Temple's bound with a proved gap for a 12-site piece of the triangular lattice in the Hubbard model

The sites, with one orbital each, lie on a triangular grid:

     1   2   3
       4   5   6
 7   8   9  10  11
      12

The 21 nearest-neighbour bonds are 1–2–3, 4–5–6, 7–8–9–10–11, 1–4, 2–4, 2–5, 3–5, 3–6, 4–8, 4–9, 5–9, 5–10, 6–10, 6–11, 8–12 and 9–12. The Hamiltonian is H = −t Σ hᵢⱼ + U Σ nᵢ↑nᵢ↓, where hᵢⱼ = Σσ (c†ᵢσ cⱼσ + h.c.) hops along a bond. Here t = 1 and U = 3, so energies are in units of t.

With six electrons and total spin 0, this finite lattice model has 15,730 multiplets, with energies E₀ ≤ E₁ ≤ …. We bound E₀ from both sides, using only products of the Hamiltonian with vectors.

Bounds are rounded outwards: lower ones (including Temple's ρ) down, and upper ones (the mean energies) up. Differences and percentages come from the printed numbers.

Temple's inequality says that a state with mean energy m and variance σ² gives E₀ ≥ m − σ²/(ρ − m), provided that m < ρ ≤ E₁. It follows from ⟨(H − E₀)(H − ρ)⟩ ≥ 0. A Ritz value for E₁ is an upper bound, so it can't serve as ρ. But the repulsion is positive, so no level Eⱼ falls as U grows, and at U = 0 all are known. The one-electron levels are −4.10687, −2.32945, −1.87873, −0.55717, −0.42597, 0.10683, 0.79065, 1, 1.44952, 1.68111, 2.08414 and 2.18594. Listing their occupations from the lowest up, the free singlets begin:

level | occupations | energy
E₀ | 222 | −16.63010
E₁ | 2211 | −15.30854
E₂ | 22101 | −15.17734
E₃ | 2121 | −14.85782
E₄ | 21201 | −14.72662
E₅ | 221001 | −14.64454
E₆ | 212001 | −14.19382
E₇ | 2202 | −13.98698

The free E₁ gives ρ = −15.309, but at U = 3 the best trial state has m = −14.7482389, which is above it. So start from E₇ ≥ −13.987 and raise U in steps, with the start and the steps planned from the numerical low spectrum up to the final U. Eⱼ ≥ x means that at most j levels lie below x, so finding i of them in a window under x leaves at most j − i below the window, there and at all larger U. Residuals verify each value to 10⁻⁴ (0.7 s in all, without the planning).

U | known | eigenvalues found below that | conclusion
0.25 | E₇ ≥ −13.987 | −13.9910 | E₆ ≥ −13.992
0.85 | E₆ ≥ −13.992 | −14.0043, −14.1077, −14.2199 | E₃ ≥ −14.220
1.35 | E₃ ≥ −14.220 | −14.2307 | E₂ ≥ −14.231
1.6 | E₂ ≥ −14.231 | −14.2497 | E₁ ≥ −14.250

So ρ = −14.250 is valid at U = 3, whereas such a chain from E₅ or E₆ is estimated to end near −14.96 or −14.60. The trial states are Lanczos vectors grown from the free ground singlet, which has Σ⟨nᵢ↑nᵢ↓⟩ = 0.0420 + 0.1256 + 0.0349 + 0.0878 + 0.0684 + 0.0932 + 0.0036 + 0.1114 + 0.0917 + 0.0886 + 0.0373 + 0.0414 = 0.8259, and so m ≈ −16.63010 + 3×0.8259. The tridiagonal matrix begins with −14.15, −5.39, −1.12, −1.00, 2.63 on its diagonal and 2.19, 3.49, 6.32, 7.09 beside it. Lehmann's bound is Temple's for the vector of the same Krylov space that makes it highest. Widths are shares of the 0.596 that m gains in all.

Lanczos steps | m ≥ E₀ | σ² | ρ − m | Temple | width | Lehmann | width
0 | −14.152 | 4.80 | −0.098 | no bound | – | no bound | –
1 | −14.669 | 0.644 | 0.419 | −16.21 | 259% | −16.06 | 233%
2 | −14.721 | 0.166 | 0.471 | −15.08 | 60% | −15.00 | 47%
3 | −14.7374 | 0.0745 | 0.4874 | −14.90 | 27% | −14.833 | 16%
4 | −14.743 | 0.0348 | 0.493 | −14.814 | 12% | −14.783 | 6.7%
6 | −14.7472 | 0.00459 | 0.4972 | −14.7565 | 1.6% | −14.7527 | 0.92%
8 | −14.7479 | 0.00157 | 0.4979 | −14.7511 | 0.54% | −14.7493 | 0.23%
10 | −14.74817 | 0.000399 | 0.49817 | −14.74898 | 0.14% | −14.74852 | 0.059%
12 | −14.748225 | 0.000080 | 0.498225 | −14.74839 | 0.028% | −14.748303 | 0.013%
15 | −14.7482389 | 0.0000094 | 0.4982389 | −14.748258 | 0.0032% | −14.748248 | 0.0015%

Taking E₀ ≈ −14.7482389, after two steps the upper bound is off by 0.027 and Temple's by 0.33. The inequality allows the admixed states to sit at ρ, 0.498 above E₀, while their typical excitation energy σ²/(m − E₀) is 0.166/0.027 ≈ 6.1. The numerical E₁ ≈ −13.617 in place of ρ would narrow Temple's last bracket by a factor of 2.27. Temple's last bound is −14.748258, and Lehmann's best gives −14.748248 ≤ E₀ ≤ −14.7482389. This singlet is nondegenerate, with the next at least 0.4982389 higher.